Density-matrix bounds for acrylamide (C₃H₅NO) as the C1–C2 bond stretches, (8e, 8o)

The model geometry is planar Cs, with these bond lengths in Å: C1–C2 1.32; C2–C3 1.49; C3–N 1.36; C3–O 1.21; C1–H1 1.08; C1–H2 1.08; C2–H3 1.08; N–H4 1.01; N–H5 1.00. Angles: C3–C2–C1 121°, N–C3–C2 114°, O–C3–C2 124°, H3–C2–C1 122°, H1–C1–C2 120°, H2–C1–C2 123°, H4–N–C3 119°, H5–N–C3 123°. Dihedrals: N–C3–C2–C1 180°, C3–C2–C1–H1 0°, H4–N–C3–C2 180°. From there C1–C2 is set to r = 1.1, 1.32, 1.6, 1.9, 2.2, 2.6 and 3.3 Å, the pieces moving rigidly. At each point H is the Coulomb Hamiltonian of 8 electrons in the 8 natural orbitals of a ¹A′ CASSCF/6-31G solution, with 15 inner orbitals (13 a′, 2 a″) kept full. This finite model is defined by its integrals in double precision, and its lower bounds say nothing about the continuum.

Orbitals at 1.32 Å (Cs labels; main atomic weights):
1 (a′): σ(C1–C2); C1/C2 2s 42%, C1 2p 21%, C2 2p 20%
2 (a′): σ(C1–H1, C2–H3); C1 2p 23%, C2 2p 23%, H3 1s 19%
3 (a′): σ(C–C, C–H); C1/C2 2p 63%, H3 1s 18%
4 (a″): π(C1–C2); C2 2p 51%, C1 2p 46%
5 (a″): π*(C1–C2); C1 2p 54%, C2 2p 45%
6 (a′): σ*(C–C, C–H); H3 1s 27%, C2 2s 23%, H1 1s 18%
7 (a′): σ*(C1–H1, C2–H3); H1 1s 30%, H3 1s 19%, C1 2p 17%
8 (a′): σ*(C1–C2); C2 2p 34%, C1 2p 32%, H3 1s 9%

E(r) is H's lowest singlet eigenvalue, in millihartree (mEh) from −245.716 hartree. The correlation energy will mean its depth below the restricted Hartree–Fock solution of H that is reached from Φ, the closed-shell determinant of these orbitals with most weight in that state. How do the lower bounds hold up along this path, and do MP2 or coupled cluster fall below them?

Energy bounds are rounded outwards (lower ones down, upper ones up), and MP2, CCSD and CCSD(T) energies towards E. The bounds' gaps, and the percentages that follow, come from the printed numbers.

⟨H⟩ is linear in the one- and two-electron density matrices (the moments), so its minimum under conditions that every state obeys is a lower bound, here certified in interval arithmetic. The minimizing moments are called the optimum. With annihilators a, occupations n = a†a and their total N, ⟨B†B⟩ ≥ 0 for any linear combination B of monomials aa (D), a†a† (Q) or a†a (G). For aaa (T1) or a†aa (T2), the three-electron terms cancel in ⟨B†B + BB†⟩ ≥ 0. The moments are spin-invariant, and obey the sum rules ⟨X(N − 8)⟩ = ⟨XS_z⟩ = 0 for X = 1 or a†a.

Full CI gives the trial state Ψ (¹A′), which is numerically exact, so the gaps below are the lower bounds' own slack.
r | natural occupations | weight of Φ | correlation energy | E ≤
1.1 Å | 1.99 1.98 1.98 1.96 0.04 0.02 0.02 0.01 | 0.96 | 79.8 | 19.053
1.32 Å | 1.98 1.98 1.98 1.92 0.08 0.02 0.02 0.02 | 0.94 | 96.8 | −96.711
1.6 Å | 1.98 1.98 1.96 1.85 0.15 0.04 0.02 0.02 | 0.89 | 125 | −58.761
1.9 Å | 1.98 1.98 1.92 1.70 0.30 0.08 0.02 0.02 | 0.80 | 163 | 23.174
2.2 Å | 1.98 1.98 1.83 1.48 0.52 0.17 0.02 0.02 | 0.66 | 205 | 89.434
2.6 Å | 1.98 1.98 1.59 1.21 0.79 0.41 0.02 0.02 | 0.45 | 228 | 138.400
3.3 Å | 1.98 1.98 1.22 1.04 0.96 0.78 0.02 0.02 | 0.26 | 243 | 161.069

Lower bounds, with each gap as a share of the correlation energy:
r | DQ | DQG | DQG+T1 | DQG+T1+T2
1.1 Å | −267 (358%) | 9.45 (12%) | 17.01 (2.6%) | 18.900 (0.19%)
1.32 Å | −596 (516%) | −107.09 (11%) | −99.12 (2.5%) | −96.959 (0.26%)
1.6 Å | −1102 (835%) | −70.92 (9.7%) | −62.04 (2.6%) | −59.255 (0.40%)
1.9 Å | −1422 (887%) | 8.49 (9.0%) | 19.04 (2.5%) | 22.262 (0.56%)
2.2 Å | −1630 (839%) | 74.66 (7.2%) | 85.15 (2.1%) | 88.309 (0.55%)
2.6 Å | −1848 (871%) | 125.52 (5.6%) | 135.22 (1.4%) | 137.742 (0.29%)
3.3 Å | −2160 (955%) | 154.39 (2.7%) | 159.808 (0.52%) | 160.970 (0.041%)
mean seconds | 0.1 | 0.3 | 0.6 | 4.6

Next is the DQG optimum, uncertified. An eigenvalue is the least value of a condition's mean square over B with coefficients of norm 1 (– if above −10⁻⁵).
r | DQG gap | largest difference from Ψ's occupations | T1 eigenvalue | T2 eigenvalue | gap closed by T1
1.1 Å | 9.603 | 0.0061 | −0.0045 | −0.0073 | 79%
1.32 Å | 10.379 | 0.0099 | −0.0049 | −0.0083 | 77%
1.6 Å | 12.159 | 0.016 | −0.0064 | −0.012 | 73%
1.9 Å | 14.684 | 0.0092 | −0.011 | −0.020 | 72%
2.2 Å | 14.774 | 0.025 | −0.017 | −0.027 | 71%
2.6 Å | 12.88 | 0.035 | −0.039 | −0.062 | 75%
3.3 Å | 6.679 | 0.064 | −0.051 | −0.085 | 81%

At 1.32 Å, Ψ has the leading weights |22220000⟩ 0.936, |22202000⟩ 0.030, |22111001⟩ 0.0040 (digits are occupations of that point's natural orbitals, in order). The DQG optimum violates T1, for example on orbitals 2 [σ(C1–H1, C2–H3)], 4 [π(C1–C2)] and 5 [π*(C1–C2)]. Take B₁ = a₄↑a₂↓a₂↑ and B₂ = a₅↓a₅↑a₄↑ (braces are anticommutators).
rounded mean of | Ψ | DQG
{B₁†, B₁} = n₂↑n₂↓n₄↑ + (1−n₂↑)(1−n₂↓)(1−n₄↑) = 1 − n₂↑ − n₂↓ − n₄↑ + n₂↑n₂↓ + n₂↑n₄↑ + n₂↓n₄↑ | 0.9493 | 0.9514
{B₂†, B₂} = n₄↑n₅↑n₅↓ + (1−n₄↑)(1−n₅↑)(1−n₅↓) | 0.0007 | 0.0003
{B₁†, B₂} = [n₄↑ + (1−n₄↑)]a†₂↑a†₂↓a₅↓a₅↑ = a†₂↑a†₂↓a₅↓a₅↑ | −0.0148 | −0.0387
In the last column the cross term's size exceeds the Cauchy–Schwarz limit √(0.9514×0.0003) = 0.0169. For B = B₁ + 16B₂, ⟨B†B + BB†⟩ = 0.9514 + 256×0.0003 − 32×0.0387 = −0.2102, against 0.6549 in Ψ. Alone, this 2×2 block gives E ≥ −107.06, closing 0.3% of the gap.

That optimum also violates T2, for example on orbitals 5 [π*(C1–C2)], 6 [σ*(C–C, C–H)] and 7 [σ*(C1–H1, C2–H3)]. Take B₁ = a†₇↓a₆↑a₅↑ and B₂ = a†₆↓a₇↑a₅↑.
rounded mean of | Ψ | DQG
{B₁†, B₁} = n₅↑n₆↑(1−n₇↓) + (1−n₅↑)(1−n₆↑)n₇↓ = n₇↓ + n₅↑n₆↑ − n₅↑n₇↓ − n₆↑n₇↓ | 0.0053 | 0.0033
{B₂†, B₂} = n₅↑(1−n₆↓)n₇↑ + (1−n₅↑)n₆↓(1−n₇↑) | 0.0055 | 0.0027
{B₁†, B₂} = −[n₅↑ + (1−n₅↑)]a†₆↑a†₆↓a₇↓a₇↑ = −a†₆↑a†₆↓a₇↓a₇↑ | −0.0033 | −0.0038
In the last column the cross term's size exceeds the Cauchy–Schwarz limit √(0.0033×0.0027) = 0.0030. For B = B₁ + B₂, ⟨B†B + BB†⟩ = 0.0033 + 0.0027 − 2×0.0038 = −0.0016, against 0.0042 in Ψ. Alone, this 2×2 block gains next to nothing.

At 2.2 Å, where the DQG gap is largest in mEh, Ψ has the leading weights |22220000⟩ 0.661, |22202000⟩ 0.205, |22111100⟩ 0.053. The DQG optimum violates T2, for example on orbitals 3 [σ(C1–C2)], 4 [π(C1–C2)], 5 [π*(C1–C2)] and 6 [σ*(C1–C2)]. Take B₁ = a†₄↓a₅↑a₃↑ and B₂ = a†₃↓a₆↑a₃↑.
rounded mean of | Ψ | DQG
{B₁†, B₁} = n₃↑(1−n₄↓)n₅↑ + (1−n₃↑)n₄↓(1−n₅↑) = n₄↓ − n₃↑n₄↓ + n₃↑n₅↑ − n₄↓n₅↑ | 0.246 | 0.253
{B₂†, B₂} = n₃↑(1−n₃↓)n₆↑ + (1−n₃↑)n₃↓(1−n₆↑) | 0.031 | 0.010
{B₁†, B₂} = −[n₃↑ + (1−n₃↑)]a†₃↓a†₅↑a₆↑a₄↓ = −a†₃↓a†₅↑a₆↑a₄↓ | 0.079 | 0.066
In the last column the cross term's size exceeds the Cauchy–Schwarz limit √(0.253×0.010) = 0.050. For B = B₁ − 3B₂, ⟨B†B + BB†⟩ = 0.253 + 9×0.010 − 6×0.066 = −0.053, against 0.051 in Ψ. Alone, this 2×2 block gives E ≥ 75.05, closing 2.6% of the gap.

That optimum also violates T1, for example on orbitals 3 [σ(C1–C2)], 4 [π(C1–C2)], 5 [π*(C1–C2)] and 6 [σ*(C1–C2)]. Take B₁ = a₆↑a₃↓a₃↑ and B₂ = a₅↓a₄↑a₃↑.
rounded mean of | Ψ | DQG
{B₁†, B₁} = n₃↑n₃↓n₆↑ + (1−n₃↑)(1−n₃↓)(1−n₆↑) = 1 − n₃↑ − n₃↓ − n₆↑ + n₃↑n₃↓ + n₃↑n₆↑ + n₃↓n₆↑ | 0.002 | 0.001
{B₂†, B₂} = n₃↑n₄↑n₅↓ + (1−n₃↑)(1−n₄↑)(1−n₅↓) | 0.002 | −0.001
{B₁†, B₂} = [n₃↑ + (1−n₃↑)]a†₃↓a†₆↑a₅↓a₄↑ = a†₃↓a†₆↑a₅↓a₄↑ | −0.001 | 0.005
The last column's −0.001 for B₂ is already impossible, and the cross term makes it worse. For B = B₁ − B₂, ⟨B†B + BB†⟩ = 0.001 − 0.001 − 2×0.005 = −0.010, against 0.006 in Ψ. Alone, this 2×2 block gives E ≥ 74.82, closing 1.1% of the gap.

At 3.3 Å, Ψ has the leading weights |22220000⟩ 0.257, |22202000⟩ 0.227, |22111100⟩ 0.224. The DQG optimum violates T1, for example on orbitals 3 [σ(C1–C2)], 4 [π(C1–C2)], 5 [π*(C1–C2)] and 6 [σ*(C1–C2)]. Take B₁ = a₅↑a₃↓a₃↑ and B₂ = a₆↑a₄↓a₃↑.
rounded mean of | Ψ | DQG
{B₁†, B₁} = n₃↑n₃↓n₅↑ + (1−n₃↑)(1−n₃↓)(1−n₅↑) = 1 − n₃↑ − n₃↓ − n₅↑ + n₃↑n₃↓ + n₃↑n₅↑ + n₃↓n₅↑ | 0.376 | 0.464
{B₂†, B₂} = n₃↑n₄↓n₆↑ + (1−n₃↑)(1−n₄↓)(1−n₆↑) | 0.153 | 0.030
{B₁†, B₂} = [n₃↑ + (1−n₃↑)]a†₃↓a†₅↑a₆↑a₄↓ = a†₃↓a†₅↑a₆↑a₄↓ | 0.237 | 0.174
In the last column the cross term's size exceeds the Cauchy–Schwarz limit √(0.464×0.030) = 0.118. For B = B₁ − 2B₂, ⟨B†B + BB†⟩ = 0.464 + 4×0.030 − 4×0.174 = −0.112, against 0.040 in Ψ. Alone, this 2×2 block gives E ≥ 154.65, closing 3.9% of the gap.

MP2, CCSD (iterated from the CISD amplitudes) and CCSD(T) are floating-point values for the same H, on the restricted Hartree–Fock solution that Φ relaxes to. A value below a lower bound is marked with the first rung that shows it. A – means that the method was not run, the reference being too poor, or did not converge. Unmarked values lie above E.
r | HOMO–LUMO gap (hartree) | MP2 | CCSD | CCSD(T)
1.1 Å | 0.85 | 38.3 | 19.29 | 19.158
1.32 Å | 0.65 | −73.8 | −96.22 | −96.45
1.6 Å | 0.48 | −30.4 | −57.47 | −57.95
1.9 Å | 0.37 | 59.5 | 26.3 | 24.52
2.2 Å | 0.31 | 180.2 | 98.6 | 62.7 < DQG
2.6 Å | 0.32 | 326.6 | – | –
3.3 Å | 0.36 | 373.4 | – | –
CCSD(T) is below this H's exact energy at 2.2 Å, by at least 88.309 − 62.7 = 25.609 mEh (12% of the correlation energy).

One point's lower bound and another's upper bound enclose E(3.3 Å) − E(1.32 Å), which the trial energies put at 257.78.
conditions | at least | at most | width over that
DQG | 154.39 − (−96.711) = 251.101 | 161.069 − (−107.09) = 268.159 | 6.6%
DQG+T1 | 159.808 − (−96.711) = 256.519 | 161.069 − (−99.12) = 260.189 | 1.4%
DQG+T1+T2 | 160.970 − (−96.711) = 257.681 | 161.069 − (−96.959) = 258.028 | 0.13%
DQG proves that 1.32 Å is the lowest of these points in this orbital space, whereas DQ cannot rule out 1.1 Å, 1.6 Å, 1.9 Å, 2.2 Å, 2.6 Å or 3.3 Å.